# A lower bound from local energies: the π electrons of the molecule NC(=S)Cl

The molecule CH₂ClNS (SMILES NC(=S)Cl). Bond lengths in Å: N–C 1.34; C–S 1.62. We keep 6 electrons in 4 atom-centred combinations of RHF/cc-pVDZ orbitals, and freeze the other 42. They are 1 = p(N), 2 = p(C), 3 = p(S), 4 = p(Cl). Only the Coulomb integrals (pp|qq) are kept, and the mean field of the others is included in h. Off-diagonal elements of h that are smaller than 20 millihartree are dropped.

H = Σ h_pq E_pq + ½ Σ (pq|rs) (E_pq E_rs − δ_qr E_ps), where E_pq = a†_p↑ a_q↑ + a†_p↓ a_q↓. It is defined by these rounded integrals, in units of 10 millihartree, with h_pq = h_qp and (pq|rs) = (qp|rs) = (rs|pq). Any others are zero.
h11 = −195, h22 = −195, h33 = −152, h44 = −182, h12 = −14, h13 = 2, h23 = −12, h24 = −9
(11|11) = 69, (11|22) = 34, (11|33) = 19, (11|44) = 20, (22|22) = 64, (22|33) = 29, (22|44) = 27, (33|33) = 48, (33|44) = 17, (44|44) = 53

Proved bounds are rounded outwards, and the gaps between them come from the printed numbers. Means, estimates and other approximate numbers below are rounded one at a time, so a list of them can miss its exact total in the last digit, and one that shows as zero may just be small. The bounds and gains that are used to compare choices come from unrounded coefficients, so a proof with rounded ones can differ from them. Choices that are combined are tuned again together, so their gains do not simply add.

The aim is to bound the lowest energy E with three up and three down electrons from below, using only a guess at the sizes of the ground state's amplitudes.

## A trial state

For an upper bound use a Gutzwiller state ψ. Start from the determinant with these molecular orbitals, given as unnormalized combinations of orbitals 1 to 4:
two electrons in each of (10, 3, −1, 0), (−1, 3, −1, 20) and (−1, 9, 20, 0)
Expand it in occupations of the original orbitals, and multiply each term by g_p for every doubly occupied p, with g = (0.6, 0.8, 0.55, 0.75).
Let z1 be the number of electrons in orbital 1 minus one, m1 its up electrons minus its down electrons, and so on. Summing exactly over the determinants of ψ gives, after rounding,
⟨z⟩ ≈ (0.72, −0.13, 0.47, 0.94)
⟨z²⟩ ≈ (0.73, 0.40, 0.52, 0.94)
The off-diagonal elements of h contribute −39.17 to its energy and the rest of H −665.82, both rounded up, so E ≤ −704.99.

## One square for each pair of determinants

Choose any positive number u_I for each determinant I. If H connects I and J by the element t, take the vector v = u_J |I⟩ ± u_I |J⟩, with the sign of t. The nonnegative operator |t| v v†/(u_I u_J) has that same element, and has |t| u_J/u_I and |t| u_I/u_J on its diagonal. Subtracting one of these for every such pair leaves a diagonal operator, with the values
e_I = H_II − Σ_J |H_IJ| u_J/u_I, summed over J ≠ I.
So E is at least the lowest of these local energies, which is Barta's inequality. The off-diagonal elements of H are the h_pq, for an electron that moves between p and q. Measure the local energies from −676, the lowest H_II, and write a determinant by what each orbital holds.

Taking every u = 1 gives Gershgorin's bound.

The lowest local energies are those of these determinants, and of any with the same sum:
|2↑↓2⟩: 0 − 2·12 − 14 − 9 − 2 = −49
|↑↓22⟩: 11 − 2·14 − 12 − 9 − 2 = −40
|2022⟩: 12 − 2·14 − 2·12 − 2·9 = −58
So E ≥ −676 − 58 = −734. The mean local energy, weighted by u², is about −5.13.
That mean is the energy of u itself when the signs are ignored, so no choice of u can give a bound above it.

## Improving the guess

Raising u for a determinant raises its own local energy and lowers its neighbours'. So u should grow where the local energy is lowest. Take u to be a product of factors g^f, like a Jastrow factor, where each f is a simple function of the occupations. These are the families to try:
- each orbital's charge: z1, z2, z3, z4
- Gutzwiller factors: z1², z2², z3², z4²
- spins across the strong hops: m1 m2, m2 m3, m2 m4
- charges across the strong hops: z1 z2, z2 z3, z2 z4
- both ends of a strong hop charged: z1² z2², z2² z3², z2² z4²
- other pairs of charges: z1 z3, z1 z4, z3 z4
- other coupled spins: m1 m3
A family is promising if it accounts for much of the variation in the local energy. So each round shows the share of its variance, weighted by u², that a least-squares fit gains from the family. But the bound depends only on the lowest local energies, so a family helps only if it tells those determinants from their neighbours. The last column is the lowest local energy with that family added, when all the g are tuned to make it highest (computed, not proved). We take the best by that column, for up to four rounds. After each choice we tune the g with a preference for values near 1, round them, and then adjust them in steps of 0.01 to raise the bound. That preference, as well as the rounding, can leave the bound below the value in the table.

## Round 1

| family | share of the variance | lowest local energy |
| --- | --- | --- |
| each orbital's charge | 84% | −35.9 |
| Gutzwiller factors | 52% | −37.6 |
| spins across the strong hops | 45% | −47.7 |
| charges across the strong hops | 61% | −39.6 |
| both ends of a strong hop charged | 37% | −47.7 |
| other pairs of charges | 86% | −37.2 |
| other coupled spins | 0% | −58.0 |

Take each orbital's charge. Tuning, rounding and adjusting the g gives
u = 0.99^(z1) · 0.57^(z2) · 0.7^(z3) · 2.6^(z4)

The lowest local energies are those of these determinants, and of any with the same sum, where the ratios are shown rounded:
|2↑↓2⟩: 0 − 12·1.2281 − 12·0.8143 − 14·0.5758 − 9·0.2192 − 2·0.7071 ≈ −35.96
|↑↓22⟩: 11 − 14·1.737 − 12·0.814 − 14·0.576 − 2·1.414 − 9·0.219 ≈ −35.95
|2↑2↓⟩: 25 − 9·4.56 − 12·0.81 − 14·0.58 − 9·0.22 ≈ −35.86
So E ≥ −676 − 35.96 = −711.96. The mean local energy, weighted by u², is about −26.02.

## Round 2

| family | share of the variance | lowest local energy |
| --- | --- | --- |
| Gutzwiller factors | 71% | −29.1 |
| spins across the strong hops | 40% | −31.1 |
| charges across the strong hops | 40% | −31.1 |
| both ends of a strong hop charged | 68% | −30.4 |
| other pairs of charges | 5% | −33.4 |
| other coupled spins | 5% | −34.0 |

Take Gutzwiller factors. Tuning, rounding and adjusting the g gives
u = 1.16^(z1) · 0.49^(z2) · 0.89^(z3) · 1.99^(z4) · 0.77^(z1²) · 0.91^(z2²) · 0.73^(z3²) · 1.1^(z4²)

The lowest local energies are those of these determinants, and of any with the same sum, where the ratios are shown rounded:
|2↑↓2⟩: 0 − 12·1.2066 − 14·0.4992 − 12·0.3657 − 9·0.2037 − 2·0.7274 ≈ −29.14
|↑↓22⟩: 11 − 14·1.659 − 12·0.686 − 14·0.296 − 2·1.375 − 9·0.204 ≈ −29.19
|2022⟩: 12 − 24·0.8288 − 28·0.6028 − 18·0.2460 ≈ −29.20
So E ≥ −676 − 29.2 = −705.2. The mean local energy, weighted by u², is about −29.01.

## Round 3

| family | share of the variance | lowest local energy |
| --- | --- | --- |
| spins across the strong hops | 3% | −29.0 |
| charges across the strong hops | 3% | −29.0 |
| both ends of a strong hop charged | 3% | −29.0 |
| other pairs of charges | 3% | −29.0 |
| other coupled spins | 2% | −29.1 |

None of these beats the previous table's best by more than 2 millihartree, so stop.

## Where the slack is

The bound is about 0.21 below the upper bound. In ψ the squares account for 0.05 of that, and local energies above the lowest for 0.16. A perfect u would make all the local energies equal, and give about −705.04 (computed, not proved), which is the lowest energy if every off-diagonal element of H is made negative. That is E itself, to these digits, so the fermions' signs cost nothing here.

## Result

So −705.20 ≤ E ≤ −704.99 is proved for this Hamiltonian. The window is 0.21 wide (about 2.1 millihartree). Diagonalizing in floating point gives E ≈ −705.04, which isn't part of the proof.

# The same method for the π electrons of the molecule O=C1CCN1Cl

The molecule C₃H₄ClNO (SMILES O=C1CCN1Cl, with its heavy atoms numbered from the left). Bond lengths in Å: O–C2 1.19. We keep 6 electrons in 4 atom-centred combinations of RHF/6-31G orbitals, and freeze the other 48. They are 1 = p(O), 2 = p(C2), 3 = p(N), 4 = p(Cl). Only the Coulomb integrals (pp|qq) are kept, and the mean field of the others is included in h. Off-diagonal elements of h that are smaller than 30 millihartree are dropped.

H = Σ h_pq E_pq + ½ Σ (pq|rs) (E_pq E_rs − δ_qr E_ps), where E_pq = a†_p↑ a_q↑ + a†_p↓ a_q↓. It is defined by these rounded integrals, in units of 5 millihartree, with h_pq = h_qp and (pq|rs) = (qp|rs) = (rs|pq). Any others are zero.
h11 = −374, h22 = −361, h33 = −434, h44 = −373, h12 = −37, h13 = 6, h23 = −29, h34 = −15
(11|11) = 163, (11|22) = 75, (11|33) = 43, (11|44) = 30, (22|22) = 131, (22|33) = 67, (22|44) = 35, (33|33) = 140, (33|44) = 55, (44|44) = 108

The aim is to bound the lowest energy E with three up and three down electrons from below, using only a guess at the sizes of the ground state's amplitudes.

## A trial state

For an upper bound use a Gutzwiller state ψ. Start from the determinant with these molecular orbitals, given as unnormalized combinations of orbitals 1 to 4:
two electrons in each of (20, 9, 0, 0), (−2, 5, 20, 0) and (0, −1, 0, 20)
Expand it in occupations of the original orbitals, and multiply each term by g_p for every doubly occupied p, with g = (0.5, 0.9, 0.6, 1).
Summing exactly over the determinants of ψ gives, after rounding,
⟨z⟩ ≈ (0.38, −0.15, 0.77, 1.00)
⟨z²⟩ ≈ (0.46, 0.41, 0.78, 1.00)
The off-diagonal elements of h contribute −93.637 to its energy and the rest of H −1434.834, both rounded up, so E ≤ −1528.47.

## One square for each pair of determinants

The off-diagonal elements of H are the h_pq, for an electron that moves between p and q. Measure the local energies from −1456, the lowest H_II, and write a determinant by what each orbital holds.

Taking every u = 1 gives Gershgorin's bound.

The lowest local energies are those of these determinants, and of any with the same sum:
|↑↓22⟩: 0 − 2·37 − 29 − 6 = −109
|2022⟩: 17 − 2·37 − 2·29 = −115
|2↑↓2⟩: 41 − 2·29 − 37 − 15 − 6 = −75
So E ≥ −1456 − 115 = −1571. The mean local energy, weighted by u², is about 9.00.

## Improving the guess

Take u to be a product of factors g^f, like a Jastrow factor, where each f is a simple function of the occupations. These are the families to try:
- each orbital's charge: z1, z2, z3, z4
- Gutzwiller factors: z1², z2², z3², z4²
- spins across the strong hops: m1 m2, m2 m3, m3 m4
- charges across the strong hops: z1 z2, z2 z3, z3 z4
- both ends of a strong hop charged: z1² z2², z2² z3², z3² z4²
- other pairs of charges: z1 z3, z1 z4, z2 z4
- other coupled spins: m1 m3
The last column is the lowest local energy with that family added, when all the g are tuned to make it highest (computed, not proved).

## Round 1

| family | share of the variance | lowest local energy |
| --- | --- | --- |
| each orbital's charge | 85% | −89.2 |
| Gutzwiller factors | 54% | −92.7 |
| spins across the strong hops | 42% | −105.0 |
| charges across the strong hops | 71% | −90.3 |
| both ends of a strong hop charged | 51% | −99.2 |
| other pairs of charges | 32% | −91.7 |
| other coupled spins | 3% | −115.0 |

Take each orbital's charge. Tuning, rounding and adjusting the g gives
u = 0.55^(z1) · 0.49^(z2) · 1.14^(z3) · 3.21^(z4)

The lowest local energies are those of these determinants, and of any with the same sum, where the ratios are shown rounded:
|↑↓22⟩: 0 − 37·1.1224 − 37·0.8909 − 29·0.4298 − 6·0.4825 ≈ −89.85
|2022⟩: 17 − 74·0.8909 − 58·0.4298 ≈ −73.86
|2↑↓2⟩: 41 − 29·2.3265 − 37·0.8909 − 29·0.4298 − 6·2.0727 − 15·0.3551 ≈ −89.66
So E ≥ −1456 − 89.86 = −1545.86. The mean local energy, weighted by u², is about −61.33.

## Round 2

| family | share of the variance | lowest local energy |
| --- | --- | --- |
| Gutzwiller factors | 54% | −72.7 |
| spins across the strong hops | 42% | −75.5 |
| charges across the strong hops | 42% | −75.5 |
| both ends of a strong hop charged | 51% | −78.4 |
| other pairs of charges | 5% | −87.2 |
| other coupled spins | 5% | −87.2 |

Take Gutzwiller factors. Tuning, rounding and adjusting the g gives
u = 0.77^(z1) · 0.45^(z2) · 1.31^(z3) · 2.23^(z4) · 0.71^(z1²) · 0.96^(z2²) · 0.78^(z3²) · 2.23^(z4²)

The lowest local energies are those of these determinants, and of any with the same sum, where the ratios are shown rounded:
|↑↓22⟩: 0 − 37·1.1663 − 37·0.3983 − 29·0.4228 − 6·0.5350 ≈ −73.36
|2022⟩: 17 − 74·0.85742 − 58·0.45875 ≈ −73.06
|2↑↓2⟩: 41 − 29·2.1798 − 37·0.7902 − 6·1.8690 − 29·0.2572 − 15·0.2055 ≈ −73.21
So E ≥ −1456 − 73.37 = −1529.37. The mean local energy, weighted by u², is about −72.30.

## Round 3

| family | share of the variance | lowest local energy |
| --- | --- | --- |
| spins across the strong hops | 6% | −72.7 |
| charges across the strong hops | 6% | −72.7 |
| both ends of a strong hop charged | 6% | −72.7 |
| other pairs of charges | 6% | −72.7 |
| other coupled spins | 3% | −72.7 |

None of these beats the previous table's best by more than 2 millihartree, so stop.

## Where the slack is

The bound is about 0.90 below the upper bound. In ψ the squares account for 0.29 of that, and local energies above the lowest for 0.61. A perfect u would make all the local energies equal, and give about −1528.67 (computed, not proved), which is the lowest energy if every off-diagonal element of H is made negative. That is E itself, to these digits, so the fermions' signs cost nothing here.

## Result

So −1529.37 ≤ E ≤ −1528.47 is proved for this Hamiltonian. The window is 0.90 wide (about 4.5 millihartree). Diagonalizing in floating point gives E ≈ −1528.67, which isn't part of the proof.

# The same method for one C–C σ bond and one C–O σ bond of glycolonitrile with its O–C2 bond stretched to 2.00 Å

Glycolonitrile (C₂H₃NO, SMILES OCC#N, with its heavy atoms numbered from the left), with its O–C2 bond stretched from 1.41 to 2.00 Å. Bond lengths in Å: C2–C3 1.45. We keep 4 electrons in 4 atom-centred combinations of RHF/6-31G orbitals, and freeze the other 26. They are 1 = sp(C2→C3), 2 = sp(C3→C2), 3 = p(O→C2), 4 = sp(C2→O). Only the Coulomb integrals (pp|qq) and the larger exchange integrals (pq|pq) are kept, and the mean field of the others is included in h. Off-diagonal elements of h that are smaller than 30 millihartree are dropped.

H = Σ h_pq E_pq + ½ Σ (pq|rs) (E_pq E_rs − δ_qr E_ps), where E_pq = a†_p↑ a_q↑ + a†_p↓ a_q↓. It is defined by these rounded integrals, in units of 5 millihartree, with h_pq = h_qp and (pq|rs) = (qp|rs) = (rs|pq). Any others are zero.
h11 = −360, h22 = −338, h33 = −308, h44 = −348, h12 = −101, h14 = −9, h34 = −32
(11|11) = 162, (11|22) = 104, (11|33) = 56, (11|44) = 122, (22|22) = 170, (22|33) = 44, (22|44) = 76, (33|33) = 161, (33|44) = 70, (44|44) = 133
(14|14) = 12

The aim is to bound the lowest energy E with two up and two down electrons from below, using only a guess at the sizes of the ground state's amplitudes.

## A trial state

For an upper bound use a Gutzwiller state ψ. Start from the determinant with these molecular orbitals, given as unnormalized combinations of orbitals 1 to 4:
two electrons in each of (39, 50, −1, 2) and (1, −1, 50, 26)
Expand it in occupations of the original orbitals, and multiply each term by g_p for every doubly occupied p, with g = (1, 0.75, 0.4, 0.8).
Summing exactly over the determinants of ψ gives, after rounding,
⟨z⟩ ≈ (−0.09, 0.09, 0.15, −0.15)
⟨z²⟩ ≈ (0.43, 0.43, 0.28, 0.28)
The off-diagonal elements of h contribute −254.62 to its energy and the rest of H −847.35, both rounded up, so E ≤ −1101.97.

## One square for each pair of determinants

The off-diagonal elements of H are the h_pq, for an electron that moves between p and q, and the exchange integrals (pq|pq), for two opposite spins that change places or a pair that moves. Measure the local energies from −894, the lowest H_II, and write a determinant by what each orbital holds.

Taking every u = 1 gives Gershgorin's bound.

The lowest local energies are those of these determinants, and of any with the same sum:
|↑↓↓↑⟩: 0 − 2·101 − 2·32 = −266
|↑↓↑↓⟩: 12 − 2·101 − 2·32 − 2·9 − 12 = −284
|02↑↓⟩: 42 − 2·101 − 2·32 − 9 = −233
So E ≥ −894 − 284 = −1178. The mean local energy, weighted by u², is about −108.83.

## Improving the guess

Take u to be a product of factors g^f, like a Jastrow factor, where each f is a simple function of the occupations. These are the families to try:
- each orbital's charge: z1, z2, z3, z4
- Gutzwiller factors: z1², z2², z3², z4²
- spins across the strong hops: m1 m2, m3 m4
- charges across the strong hops: z1 z2, z3 z4
- both ends of a strong hop charged: z1² z2², z3² z4²
- other pairs of charges: z1 z3, z1 z4, z2 z3, z2 z4
- other coupled spins: m1 m4
The last column is the lowest local energy with that family added, when all the g are tuned to make it highest (computed, not proved).

## Round 1

| family | share of the variance | lowest local energy |
| --- | --- | --- |
| each orbital's charge | 8% | −284.0 |
| Gutzwiller factors | 20% | −241.7 |
| spins across the strong hops | 46% | −235.2 |
| charges across the strong hops | 33% | −249.1 |
| both ends of a strong hop charged | 0% | −245.6 |
| other pairs of charges | 68% | −270.9 |
| other coupled spins | 5% | −274.9 |

Take spins across the strong hops. Tuning, rounding and adjusting the g gives
u = 0.9^(m1 m2) · 0.74^(m3 m4)

The lowest local energies are those of these determinants, and of any with the same sum, where the ratios are shown rounded:
|↑↓↑↓⟩: 12 − 202·0.9000 − 64·0.7400 − 18·0.6660 − 12·0.4436 ≈ −234.47
|02↑↓⟩: 42 − 202·1.1111 − 73·0.7400 ≈ −236.46
|2020⟩: 105 − 202·1.1111 − 64·1.3514 − 30·1.0000 ≈ −235.93
So E ≥ −894 − 236.47 = −1130.47. The mean local energy, weighted by u², is about −136.10.

## Round 2

| family | share of the variance | lowest local energy |
| --- | --- | --- |
| each orbital's charge | 8% | −230.6 |
| Gutzwiller factors | 4% | −231.1 |
| charges across the strong hops | 33% | −229.7 |
| both ends of a strong hop charged | 0% | −229.7 |
| other pairs of charges | 46% | −230.1 |
| other coupled spins | 0% | −233.8 |

Take charges across the strong hops. Tuning, rounding and adjusting the g gives
u = 0.54^(m1 m2) · 0.49^(m3 m4) · 0.6^(z1 z2) · 0.69^(z3 z4)

The lowest local energies are those of these determinants, and of any with the same sum, where the ratios are shown rounded:
|↑↑↓↓⟩: 12 − 12·14.283 − 18·3.779 ≈ −227.42
|02↑↓⟩: 42 − 202·1.11111 − 64·0.71014 − 9·0.29400 ≈ −230.54
|↑↓20⟩: 45 − 202·0.9000 − 64·1.4082 − 9·0.3726 ≈ −230.28
So E ≥ −894 − 230.54 = −1124.54. The mean local energy, weighted by u², is about −192.46.

## Round 3

| family | share of the variance | lowest local energy |
| --- | --- | --- |
| each orbital's charge | 28% | −222.0 |
| Gutzwiller factors | 7% | −229.0 |
| both ends of a strong hop charged | 0% | −229.7 |
| other pairs of charges | 12% | −229.0 |
| other coupled spins | 0% | −229.1 |

Take each orbital's charge. Tuning, rounding and adjusting the g gives
u = 0.56^(m1 m2) · 0.48^(m3 m4) · 0.63^(z1 z2) · 0.74^(z3 z4) · 1.03^(z1) · 1.07^(z2) · 1.05^(z3) · 0.87^(z4)

The lowest local energies are those of these determinants, and of any with the same sum, where the ratios are shown rounded:
|↑↑↓↓⟩: 12 − 12·13.8402 − 9·4.4044 − 9·3.1423 ≈ −222.00
|02↑↓⟩: 42 − 202·1.083 − 32·0.783 − 32·0.537 − 9·0.358 ≈ −222.23
|0202⟩: 129 − 202·1.082944 − 64·1.860632 − 18·0.551938 − 12·0.304635 ≈ −222.43
So E ≥ −894 − 222.43 = −1116.43. The mean local energy, weighted by u², is about −194.89.

## Round 4

| family | share of the variance | lowest local energy |
| --- | --- | --- |
| Gutzwiller factors | 9% | −219.6 |
| both ends of a strong hop charged | 1% | −221.5 |
| other pairs of charges | 15% | −212.2 |
| other coupled spins | 0% | −220.3 |

Take other pairs of charges. Tuning, rounding and adjusting the g gives
u = 0.58^(m1 m2) · 0.48^(m3 m4) · 0.68^(z1 z2) · 0.82^(z3 z4) · 1.01^(z1) · 1.12^(z2) · 1.09^(z3) · 0.8^(z4) · 1.21^(z1 z3) · 0.99^(z1 z4) · 1.97^(z2 z3) · 1.76^(z2 z4)

The lowest local energies are those of these determinants, and of any with the same sum, where the ratios are shown rounded:
|↑↓↓↑⟩: 0 − 101·0.9458 − 101·0.7692 − 32·0.7976 − 32·0.4296 ≈ −212.49
|2020⟩: 105 − 202·1.19064 − 64·1.14826 − 18·0.20532 − 12·0.04301 ≈ −213.21
|2002⟩: 237 − 202·1.41963 − 64·2.54159 ≈ −212.43
So E ≥ −894 − 213.21 = −1107.21. The mean local energy, weighted by u², is about −201.05.

## Where the slack is

The bound is about 5.24 below the upper bound. In ψ the squares account for 2.07 of that, and local energies above the lowest for 3.17. A perfect u would make all the local energies equal, and give about −1102.64 (computed, not proved), which is the lowest energy if every off-diagonal element of H is made negative. The rest of the way to E is the price of ignoring the signs, which can't all be favourable around every loop of moves.

## Result

So −1107.21 ≤ E ≤ −1101.97 is proved for this Hamiltonian. The window is 5.24 wide (about 26 millihartree). Diagonalizing in floating point gives E ≈ −1102.54, which isn't part of the proof.

# The same method for one C–C σ bond and one C–O σ bond of glycolonitrile with its O–C2 bond stretched to 3.55 Å

Glycolonitrile (C₂H₃NO, SMILES OCC#N, with its heavy atoms numbered from the left), with its O–C2 bond stretched from 1.41 to 3.55 Å. Bond lengths in Å: C2–C3 1.45. We keep 4 electrons in 4 atom-centred combinations of RHF/6-31G orbitals, and freeze the other 26. They are 1 = sp(C2→C3), 2 = sp(C3→C2), 3 = p(O→C2), 4 = p(C2→O). Only the Coulomb integrals (pp|qq) and the larger exchange integrals (pq|pq) are kept, and the mean field of the others is included in h. Off-diagonal elements of h that are smaller than 30 millihartree are dropped.

H = Σ h_pq E_pq + ½ Σ (pq|rs) (E_pq E_rs − δ_qr E_ps), where E_pq = a†_p↑ a_q↑ + a†_p↓ a_q↓. It is defined by these rounded integrals, in units of 5 millihartree, with h_pq = h_qp and (pq|rs) = (qp|rs) = (rs|pq). Any others are zero.
h11 = −329, h22 = −322, h33 = −219, h44 = −298, h12 = −100, h14 = −7, h34 = −9
(11|11) = 162, (11|22) = 104, (11|33) = 33, (11|44) = 115, (22|22) = 170, (22|33) = 30, (22|44) = 76, (33|33) = 137, (33|44) = 36, (44|44) = 115
(14|14) = 11

The aim is to bound the lowest energy E with two up and two down electrons from below, using only a guess at the sizes of the ground state's amplitudes.

## A trial state

For an upper bound use a Gutzwiller state ψ. Start from the determinant with these molecular orbitals, given as unnormalized combinations of orbitals 1 to 4:
two electrons in each of (40, 50, −1, 3) and (1, 0, 50, 10)
Expand it in occupations of the original orbitals, and multiply each term by g_p for every doubly occupied p, with g = (0.95, 0.75, 0.05, 0.75).
Summing exactly over the determinants of ψ gives, after rounding,
⟨z⟩ ≈ (−0.09, 0.09, 0.02, −0.02)
⟨z²⟩ ≈ (0.42, 0.42, 0.04, 0.05)
The off-diagonal elements of h contribute −203.74 to its energy and the rest of H −752.26, both rounded up, so E ≤ −956.00.

## One square for each pair of determinants

The off-diagonal elements of H are the h_pq, for an electron that moves between p and q, and the exchange integrals (pq|pq), for two opposite spins that change places or a pair that moves. Measure the local energies from −785, the lowest H_II, and write a determinant by what each orbital holds.

Taking every u = 1 gives Gershgorin's bound.

The lowest local energies are those of these determinants, and of any with the same sum:
|↑↓↓↑⟩: 0 − 2·100 − 2·9 = −218
|↑↓↑↓⟩: 11 − 2·100 − 2·9 − 2·7 − 11 = −232
|02↑↓⟩: 42 − 2·100 − 2·9 − 7 = −183
So E ≥ −785 − 232 = −1017. The mean local energy, weighted by u², is about −71.89.

## Improving the guess

Take u to be a product of factors g^f, like a Jastrow factor, where each f is a simple function of the occupations. These are the families to try:
- each orbital's charge: z1, z2, z3, z4
- Gutzwiller factors: z1², z2², z3², z4²
- spins across the strong hops: m1 m2
- charges across the strong hops: z1 z2
- both ends of a strong hop charged: z1² z2²
- other pairs of charges: z1 z3, z1 z4, z2 z4, z3 z4
- other coupled spins: m1 m4, m3 m4
The last column is the lowest local energy with that family added, when all the g are tuned to make it highest (computed, not proved).

## Round 1

| family | share of the variance | lowest local energy |
| --- | --- | --- |
| each orbital's charge | 9% | −232.0 |
| Gutzwiller factors | 30% | −191.6 |
| spins across the strong hops | 30% | −206.9 |
| charges across the strong hops | 22% | −209.4 |
| both ends of a strong hop charged | 1% | −209.4 |
| other pairs of charges | 43% | −208.9 |
| other coupled spins | 37% | −202.7 |

Take Gutzwiller factors. Tuning, rounding and adjusting the g gives
u = 1.29^(z1²) · 0.69^(z2²) · 0.38^(z4²)

The lowest local energies are those of these determinants, and of any with the same sum, where the ratios are shown rounded:
|↑↓↑↓⟩: 11 − 200·0.8901 − 11·1.0000 − 14·0.4902 − 18·0.3800 ≈ −191.72
|02↑↓⟩: 42 − 200·1.1235 − 18·0.3800 − 7·0.2946 ≈ −191.60
|2020⟩: 120 − 200·1.12347 − 18·2.63158 − 14·2.03998 − 11·1.00000 ≈ −191.62
So E ≥ −785 − 191.73 = −976.73. The mean local energy, weighted by u², is about −61.98.

## Round 2

| family | share of the variance | lowest local energy |
| --- | --- | --- |
| each orbital's charge | 9% | −187.6 |
| spins across the strong hops | 21% | −186.2 |
| charges across the strong hops | 9% | −187.6 |
| both ends of a strong hop charged | 2% | −186.0 |
| other pairs of charges | 10% | −187.6 |
| other coupled spins | 21% | −184.5 |

Take other coupled spins. Tuning, rounding and adjusting the g gives
u = 0.95^(z1²) · 0.96^(z2²) · 1.39^(z3²) · 0.84^(z4²) · 1.02^(m1 m4) · 0.27^(m3 m4)

The lowest local energies are those of these determinants, and of any with the same sum, where the ratios are shown rounded:
|↑↓↑↓⟩: 11 − 200·0.93024 − 18·0.32156 − 14·0.21977 − 11·0.07290 ≈ −184.71
|02↑↓⟩: 42 − 100·1.1184 − 100·1.0750 − 18·0.3153 − 7·0.2387 ≈ −184.69
|2020⟩: 120 − 200·1.0965 − 18·3.1721 − 14·1.2286 − 11·1.0000 ≈ −184.60
So E ≥ −785 − 184.72 = −969.72. The mean local energy, weighted by u², is about −143.13.

## Round 3

| family | share of the variance | lowest local energy |
| --- | --- | --- |
| each orbital's charge | 10% | −178.8 |
| spins across the strong hops | 0% | −184.5 |
| charges across the strong hops | 22% | −183.4 |
| both ends of a strong hop charged | 2% | −183.0 |
| other pairs of charges | 24% | −183.4 |

Take each orbital's charge. Tuning, rounding and adjusting the g gives
u = 1.23^(z1²) · 0.7^(z2²) · 1.46^(z3²) · 0.96^(z4²) · 1.01^(m1 m4) · 0.3^(m3 m4) · 1.05^(z1) · 1.16^(z2) · 1.12^(z3) · 0.75^(z4)

The lowest local energies are those of these determinants, and of any with the same sum, where the ratios are shown rounded:
|↑↓↓↑⟩: 0 − 100·0.94178 − 100·0.77164 − 9·0.62170 − 9·0.27878 ≈ −179.45
|02↑↓⟩: 42 − 100·1.0618 − 100·1.0409 − 9·0.6279 − 9·0.2816 − 7·0.3278 ≈ −178.75
|2020⟩: 120 − 200·1.28311 − 18·1.59257 − 14·0.59893 − 11·0.51020 ≈ −179.29
So E ≥ −785 − 179.45 = −964.45. The mean local energy, weighted by u², is about −127.19.

## Round 4

| family | share of the variance | lowest local energy |
| --- | --- | --- |
| spins across the strong hops | 0% | −178.8 |
| charges across the strong hops | 19% | −175.5 |
| both ends of a strong hop charged | 1% | −175.9 |
| other pairs of charges | 21% | −172.2 |

Take other pairs of charges. Tuning, rounding and adjusting the g gives
u = 1.05^(z1²) · 0.82^(z2²) · 0.9^(z3²) · 0.62^(z4²) · 1.02^(m1 m4) · 0.27^(m3 m4) · 0.99^(z1) · 1.1^(z2) · 1.12^(z3) · 0.82^(z4) · 1.14^(z1 z3) · 1.55^(z1 z4) · 1.54^(z2 z4) · 0.67^(z3 z4)

The lowest local energies are those of these determinants, and of any with the same sum, where the ratios are shown rounded:
|↑↓↓↑⟩: 0 − 100·0.9379 − 100·0.7597 − 9·0.3011 − 9·0.1614 ≈ −173.92
|↑↓20⟩: 63 − 100·0.8777 − 100·0.8446 − 9·3.3210 − 9·3.1921 − 7·0.8244 ≈ −173.62
|0220⟩: 130 − 200·1.18395 − 18·3.68779 ≈ −173.17
So E ≥ −785 − 173.93 = −958.93. The mean local energy, weighted by u², is about −163.77.

## Where the slack is

The bound is about 2.93 below the upper bound. In ψ the squares account for 0.99 of that, and local energies above the lowest for 1.93. Rounding accounts for the remaining 0.01. A perfect u would make all the local energies equal, and give about −956.67 (computed, not proved), which is the lowest energy if every off-diagonal element of H is made negative. The rest of the way to E is the price of ignoring the signs, which can't all be favourable around every loop of moves.

## Result

So −958.93 ≤ E ≤ −956.00 is proved for this Hamiltonian. The window is 2.93 wide (about 15 millihartree). Diagonalizing in floating point gives E ≈ −956.58, which isn't part of the proof.